Nine spin-½ electrons on Haldane's sphere at 2l = 8 with Coulomb repulsion in the n = 1 level, total spin 1/2

N = 9 spin-½ electrons share the 9 orbitals of one Landau level on a sphere, a finite shell with l = 4. That is the value 2l = N − 1 of the ferromagnetic ν = 1 state. With n_m the number of pairs of angular momentum 2l − m (spin triplets for odd m, singlets otherwise), and Haldane's pseudopotentials V_m as coefficients,
H = 0.8201 n₀ + 0.5826 n₁ + 0.6855 n₂ + 0.4897 n₃ + 0.4239 n₄ + 0.3884 n₅ + 0.3673 n₆ + 0.3552 n₇ + 0.3495 n₈.
These are the rounded values for 1/r (in units of e²/εℓ) in the n = 1 Landau level, with r the chord in magnetic lengths ℓ and radius √3. There is no neutralizing background. Bound the lowest energy E with total spin S = 1/2.

Bounds are rounded outwards (lower ones down, upper ones up), and the certificate's constant down. Gaps come from the printed numbers.

The 9 numbers n_m ≥ 0 sum to 36, of which S(S + 1)/2 + 3N(N − 2)/8 = 24 are triplets. Spread evenly over the pair states they give 19.635, the mean energy of all 8,820 states with S = S_z = 1/2. The best S = 1/2 vector in 1,070 occupation states (0.2 s) gives E ≤ 18.664. Gaps to the upper bound are given as shares of the 0.971 gained below that mean.

Minimizing ⟨H⟩ over mean n_m, under conditions that every state obeys, bounds E from below. The rank-k density multipole has the square G_k = 9 + 2 Σ R_k(m) n_m ≥ 0, where the 6j symbol in R_k(m) = 9(−1)^m{4 4 8−m; 4 4 k} makes it a polynomial in x = (8 − m)(9 − m)/40 − 1: R₁ = x, R₂ = (120 x² + 3 x − 40)/77. The spin density gives G′_k = 27 + 2 (Σ_triplet − 3 Σ_singlet) R_k n_m ≥ 0.
With G₁ alone, the minimum 17.639 has n₁ = 183/11, n₄ = 12 and n₅ = 81/11, where R₁ ≈ 0.400, −0.500, −0.700 and G₁ = 0.
With G₁, …, G₄ alone, the minimum 17.802 has n₁ ≈ 15.73, n₃ ≈ 5.20, n₄ ≈ 10.85, n₇ ≈ 3.07 and n₈ ≈ 1.15, where R₄ ≈ −0.392, 0.290, −0.233, 0.500, 1.000 and G₁ = G₃ = G₄ = 0.
With G₁, …, G₅ alone, the minimum 17.941 has n₀ ≈ 0.355, n₁ ≈ 14.84, n₃ ≈ 9.16, n₄ ≈ 4.46, n₆ ≈ 6.55 and n₈ ≈ 0.639, where R₅ ≈ 0.028, −0.182, −0.295, −0.290, 0.432, −1.000 and G₁ = G₃ = G₄ = G₅ = 0.
With G₁, …, G₆ alone, the minimum 17.996 has n₀ ≈ 0.0124, n₁ ≈ 14.85, n₂ = 7/9, n₃ ≈ 8.58, n₄ = 63/13, n₅ = 56/99, n₆ = 553/99 and n₈ = 7/9, where R₆ ≈ 0.006, −0.053, 0.210, −0.421, 0.360, 0.155, −0.514, 1.000 and G₁ = G₂ = G₃ = G₄ = G₅ = G₆ = 0.
Each row gives the bound, and the multipole that its minimum violates most (relative to its constant term), both from unrounded n_m.
conditions | E ≥ | gap | worst multipole | time
G_k, k ≤ 1 | 17.639 | 106% | G₄ = −17 | <1 ms
G_k, k ≤ 2 | 17.639 | 106% | G₄ = −17 | <1 ms
G_k, k ≤ 3 | 17.639 | 106% | G₄ = −17 | <1 ms
G_k, k ≤ 4 | 17.802 | 89% | G₅ = −9.9 | 1 ms
G_k, k ≤ 5 | 17.941 | 74% | G′₂ = −12 | 1 ms
G_k, k ≤ 6 | 17.996 | 69% | G′₂ = −4.9 | 2 ms
all G_k, G′_k | 18.009 | 67% | all ≥ 0 | 3 ms
Onsager's choice, subtracting the potential's own multipole expansion, gives 17.909 (gap 78%).

A rounded certificate for the full linear program subtracts
0.1304 G₁ + 0.0118 G₂ + 0.0169 G₃ + 0.0598 G₄ + 0.0546 G₅ + 0.0209 G₆ + 0.0026 G′₂ − 0.0122 (triplets − 24)
from H, leaving the constant −3.01260 and pair energies ≥ 0.58378. So E ≥ 36·0.58378 − 3.01260 ≥ 18.003. The best trial state's excess of 0.661 over that sits, by unrounded values, in G₅ (26%), G₄ (23%), G₁ (20%), G₆ (17%), G₃ (6%) and G′₂ (5%), with the other 3% in smaller terms. The unrounded certificate, which isn't printed, proves the stronger 18.009.

For cubic O, O†O + OO† has no three-body part, so it constrains the n_m too. Its positivity for O = a†a†a† (T1: 18 blocks up to 3×3, 30 ms) gives 18.390 (gap 28%). Adding O = a†a†a (T2: 24 blocks up to 9×9, 60 ms) gives 18.440 (gap 23%). In all, 18.440 ≤ E ≤ 18.664, with the lower bound from the run with T2, whose own certificate isn't printed.

The mean n_m at each optimum, and the structure factor from all the unrounded n_m (uncertified):
m | x | spread evenly | linear program | + T1, T2 | best trial
0 | 0.80 | 4.53 | 0.01 | 1.09 | 1.46
1 | 0.40 | 10.00 | 14.83 | 12.64 | 12.31
2 | 0.05 | 3.47 | 0.89 | 2.56 | 3.03
3 | −0.25 | 7.33 | 8.28 | 7.47 | 7.28
4 | −0.50 | 2.40 | 5.32 | 4.11 | 4.03
5 | −0.70 | 4.67 | 0.25 | 3.20 | 3.41
6 | −0.85 | 1.33 | 5.36 | 3.39 | 2.78
7 | −0.95 | 2.00 | 0.64 | 0.69 | 1.00
8 | −1.00 | 0.27 | 0.42 | 0.85 | 0.70
G_k/9 for k = 1, …, 8, linear program: 0, 0, 0, 0, 0, 0, 1.35, 1.63.
+ T1, T2: 0.00, 0.17, 0.22, 0.21, 0.30, 0.51, 0.76, 1.31.
Best trial: 0.11, 0.15, 0.27, 0.28, 0.35, 0.58, 0.77, 1.14.

The same conditions, spin by spin:
S | E ≥ | E ≤
1/2 | 18.440 | 18.664
3/2 | 18.374 | 18.537
5/2 | 18.263 | 18.376
7/2 | 18.109 | 18.177
9/2 | 17.910 | 17.911
So the ground state has S = 9/2.